The magnetization curve of the spin-(½, 1, 1) Heisenberg AB₂ chain

Each cell n ∈ ℤ has spins aₙ, bₙ and cₙ of lengths ½, 1 and 1 (ħ = 1), and

H = H₀ − h Sᶻ_total, with H₀ = Σₙ [aₙ·bₙ + aₙ·cₙ + bₙ·aₙ₊₁ + cₙ·aₙ₊₁].

Bound M, the ground state's Sᶻ per cell, for h ≥ 0.

Bounds on energies, M and h are rounded outwards (lower ones down, upper ones up). Widths come from the printed bounds.

Let e(h) be the ground-state energy per cell. At h = 3.2, the translates of

K = 0.75 a₁·b₁ + 0.25 a₂·b₂ + 0.75 a₁·c₁ + 0.25 a₂·c₂ + b₁·a₂ + c₁·a₂ − 1.5 aᶻ₁ − 1.7 aᶻ₂ − 3 bᶻ₁ − 0.2 bᶻ₂ − 3 cᶻ₁ − 0.2 cᶻ₂

add up to H. The lowest sectors of K begin at −6.776 for total Sᶻ = 1 (61 states), −7.048 for 2 (40), −7.3061 for 3 (19) and −7.199 for 4 (6). So e(3.2) ≥ −7.307.

Below, L ≤ e comes in the same way from clusters of up to seven spins, with the best added operator that cancels between translates. These are separate certificates, which are not printed, and L(3.2) = −7.2777 improves on the bound from K. A matrix-product state with ⟨H₀⟩ ≤ ε and magnetization m (both rounded safely) gives e ≤ U = ε − hm, rounded up. Reversing all spins shows that M ≥ 0 for h > 0. A ground state at h is a trial state at h′, so (h′ − h)M ≤ U(h) − L(h′), and the best h′ on each side gives the last column. A cluster certificate proves M = 2.5 for h > 5.001.

h | ε | m | U | L | proved M
0 | −2.4742 | 1.5 | −2.4742 | −2.49 | within ±1.51
0.4 | −2.4742 | 1.5 | −3.0742 | −3.0811 | 1.460 to 1.502
0.8 | −2.4742 | 1.5 | −3.6742 | −3.6797 | 1.482 to 1.502
1.2 | −2.4742 | 1.5 | −4.2742 | −4.2793 | 1.491 to 1.502
1.6 | −2.4742 | 1.5 | −4.8742 | −4.8785 | 1.4942 to 1.5022
2 | −2.4742 | 1.5 | −5.4742 | −5.4777 | 1.4956 to 1.5030
2.4 | −2.4742 | 1.5 | −6.0742 | −6.0773 | 1.4965 to 1.5044
2.8 | −2.4742 | 1.5 | −6.6742 | −6.6773 | 1.4972 to 1.5065
3.2 | −2.4742 | 1.5 | −7.2742 | −7.2777 | 1.497 to 1.513
3.6 | −2.4742 | 1.5 | −7.8742 | −7.8794 | 1.49 to 1.62
4 | −1.7172 | 1.693 | −8.4892 | −8.52 | 1.52 to 1.90
4.4 | −0.685 | 1.9395 | −9.2188 | −9.246 | 1.74 to 2.14
4.8 | 0.4569 | 2.1872 | −10.0416 | −10.072 | 1.98 to 2.40
5.2 | 2 | 2.5 | −11 | −11 | 2.5

The trial energy −2.4742 − 1.5h exceeds L(0.4) by at most 0.0069 and L(3.6) by at most 0.0052, so 1.5 − 0.0069/(h − 0.4) ≤ M ≤ 1.5 + 0.0052/(3.6 − h) in between. For 0.9 ≤ h ≤ 2.7, this keeps M within 1.486 to 1.506, where 3/2 is 3/5 of saturation. The trial state at h = 0 has, averaged over n, ⟨aᶻₙ⟩ = −0.390, ⟨bᶻₙ⟩ = 0.945, ⟨cᶻₙ⟩ = 0.945, ⟨aₙ·bₙ⟩ = −0.619, ⟨aₙ·cₙ⟩ = −0.619, ⟨bₙ·aₙ₊₁⟩ = −0.619 and ⟨cₙ·aₙ₊₁⟩ = −0.619.

At h = 2, the rows 0.4 and 3.2 give (−3.0811 + 5.4742)/1.6 ≤ M ≤ (−5.4742 + 7.2777)/1.2. That interval depends on the cluster (a run of sites in the order a₁, b₁, c₁, a₂, …) as follows. The row a₁…c₂ beats the −7.307 of K on the same cluster, because K has only simple weights and no other added operator.

best of up to three clusters of each length, by the sum of both L | L(0.4) | L(3.2) | M(2) | width, as a part of saturation | time
a₁…a₂ | −3.509 | −7.352 | 1.22 to 1.57 | 14% | 0.1 s
b₁…c₂ | −3.124 | −7.554 | 1.46 to 1.74 | 11% | 0.2 s
a₁…c₂ | −3.10001 | −7.30001 | 1.483 to 1.522 | 1.6% | 0.5 s
first table (up to 7 spins) | −3.0811 | −7.2777 | 1.4956 to 1.5030 | 0.30% | 3 s

The rounded table can't prove an exactly flat plateau, but it limits how wide one can be. A state of magnetization M has ⟨H₀⟩ ≥ L + hM for every row of the first table. To be a ground state it must lie at or below every trial energy, which is possible only between the fields listed here for chosen values of M.

M | ⟨H₀⟩ ≥ | lowest h | highest h
1/2 | −2.49 | 0 | (−2.4742 + 2.49)/(1.5 − 0.5) ≤ 0.02
3/2 | −2.4773 | 0 | (−1.7172 + 2.4773)/(1.693 − 1.5) ≤ 3.94